Local energies of the spin-3/2 XXZ chain with single-ion anisotropy and rhombic anisotropy

Each site n ∈ ℤ has a spin Sₙ of length 3/2 (ħ = 1), and

H = Σₙ [SˣₙSˣₙ₊₁ + SʸₙSʸₙ₊₁ + 2 SᶻₙSᶻₙ₊₁ + 0.5 (Sᶻₙ)² − 0.1 [(Sˣₙ)² − (Sʸₙ)²]].

Bound the ground-state energy per site, e, by Barta's inequality with Jastrow functions.

Bounds are rounded outwards (lower ones down, upper ones and ⟨H⟩ up). Gaps come from the printed bounds.

Turning S₁, S₃, … by π about z leaves no positive off-diagonal element. The ground state is then nonnegative, so for any ψ > 0, e is an average of the local energy Hψ/ψ per site over configurations, and at least its minimum. For spins of length s and z component m, put ψ = φ Π √binomial(2s, s + m). A step from m to m ± 1 then contributes s ∓ m in place of a square root. Single and double arrows are m = ±½ and ±3/2.

For φ = 1 the local energy is 5.325 on the repeated pattern ⇑, −1.475 on ↑, 0.425 on ⇑↑, −4.075 on ⇑↓, −8.175 on ⇑⇓ and −473/120 on ⇑↑⇓, and a search of all patterns finds nothing lower than −8.175.

For φ = Πₙ u^((Sᶻₙ)²), lowering Sᶻₙ and raising Sᶻₙ₊₁ multiplies φ by u^(−2Sᶻₙ + 2Sᶻₙ₊₁ + 2); lowering Sᶻₙ twice, by u^(−4Sᶻₙ + 4) (with the values before the move).

pattern | local energy | at u = 7/5
⇑ | 5.625 − 0.3u⁻² | 5.4719
↑ | 0.625 − 2.1u² | −3.4910
⇑↑ | 0.625 − 0.15u⁻² − 0.05u² | 0.4505
⇑↓ | −0.875 − 3.15u⁻² − 0.05u² | −2.5801
⇑⇓ | −3.375 − 4.5u⁻⁴ − 0.3u⁻² | −4.69945
↑↓ | −2.375 − 0.1u² − 0.5u⁴ | −4.4918
↑↑↓ | −1.375 − (23/30)u² − (1/3)u⁴ | −4.1582

Each piece of the local energy depends on at most two consecutive spins, so a configuration is a path through overlapping words, and the lowest is a cycle. The table shows a few, including the lowest from a search of them all, the pattern ⇑⇓, so e ≥ −4.6995.

For φ = Πₙ u^(2 SᶻₙSᶻₙ₊₁), lowering Sᶻₙ and raising Sᶻₙ₊₁ multiplies φ by u^(−2Sᶻₙ₋₁ + 2Sᶻₙ − 2Sᶻₙ₊₁ + 2Sᶻₙ₊₂ − 2); lowering Sᶻₙ twice, by u^(−4Sᶻₙ₋₁ − 4Sᶻₙ₊₁).

pattern | local energy | at u = 11/14
⇑ | 5.625 − 0.3u⁻¹² | 0.2057
↑ | 0.625 − 0.1u⁻⁴ − 2u⁻² | −2.8771
⇑↑ | 2.125 − 0.05u⁻¹² − 0.15u⁻⁴ − 1.5u² | −0.0978
⇑↓ | −0.875 − 0.15u⁴ − 3u⁶ − 0.05u¹² | −1.6408
⇑⇓ | −3.375 − 4.5u¹⁰ − 0.3u¹² | −3.79512
↑↓ | −0.375 − 0.5u⁻⁶ − 2u² − 0.1u⁴ | −3.7729
⇑↑↓⇓↓↑ | 31/24 − (2/3)u⁻⁶ − (1/6)(u⁻⁴ + u²) − u⁻² | −3.7019

With words of four spins, the search finds no cycle below the pattern ⇑⇓, so e ≥ −3.7952.

A matrix-product state of bond dimension 32 gives e ≤ −3.677. Each row below optimizes one factor for every product of z components of its type and of even degree. The factors printed above were simplified, so a row of the same type can do better. A gap is the distance to −3.677 as a fraction of that bound's depth below the infinite-temperature energy of 0.625.

products | factors | e ≥ | gap | some lowest patterns | ⟨H⟩ in ψ | time
one site | 1 | −4.624 | 22% | ⇑⇓, ↑↓ | −1.104 | 0.01 s
pairs, distance ≤ 1 | 2 | −3.785 | 2.5% | ⇑⇓, ↑↓, ⇑↑↓⇓↓↑ | −3.125 | 0.02 s
pairs, distance ≤ 2 | 3 | −3.757 | 1.9% | ⇑⇓, ↑↓, ⇑↑↓⇓ | −3.134 | 0.05 s
pairs, distance ≤ 3 | 4 | −3.722 | 1.0% | ⇑, ⇑⇓, ↑↓ | not computed | 0.8 s
degree ≤ 4, distance ≤ 2 | 12 | −3.730 | 1.2% | ⇑⇓, ↑↓, ⇑↑↓⇓ | −3.208 | 0.5 s
degree ≤ 4, distance ≤ 3 | 23 | −3.695 | 0.42% | ⇑⇓, ↑↓, ⇑⇑⇑⇓ | not computed | 6 s

So local energies and that state give −3.695 ≤ e ≤ −3.677. The lower bound comes from the optimized factors of the row “degree ≤ 4, distance ≤ 3”, by a separate certificate that is not printed. For comparison, locally translation-invariant density matrices on four spins give e ≥ −3.715 (1 s), a gap of 0.038, which is 2.1 times wider than the 0.018 of local energies.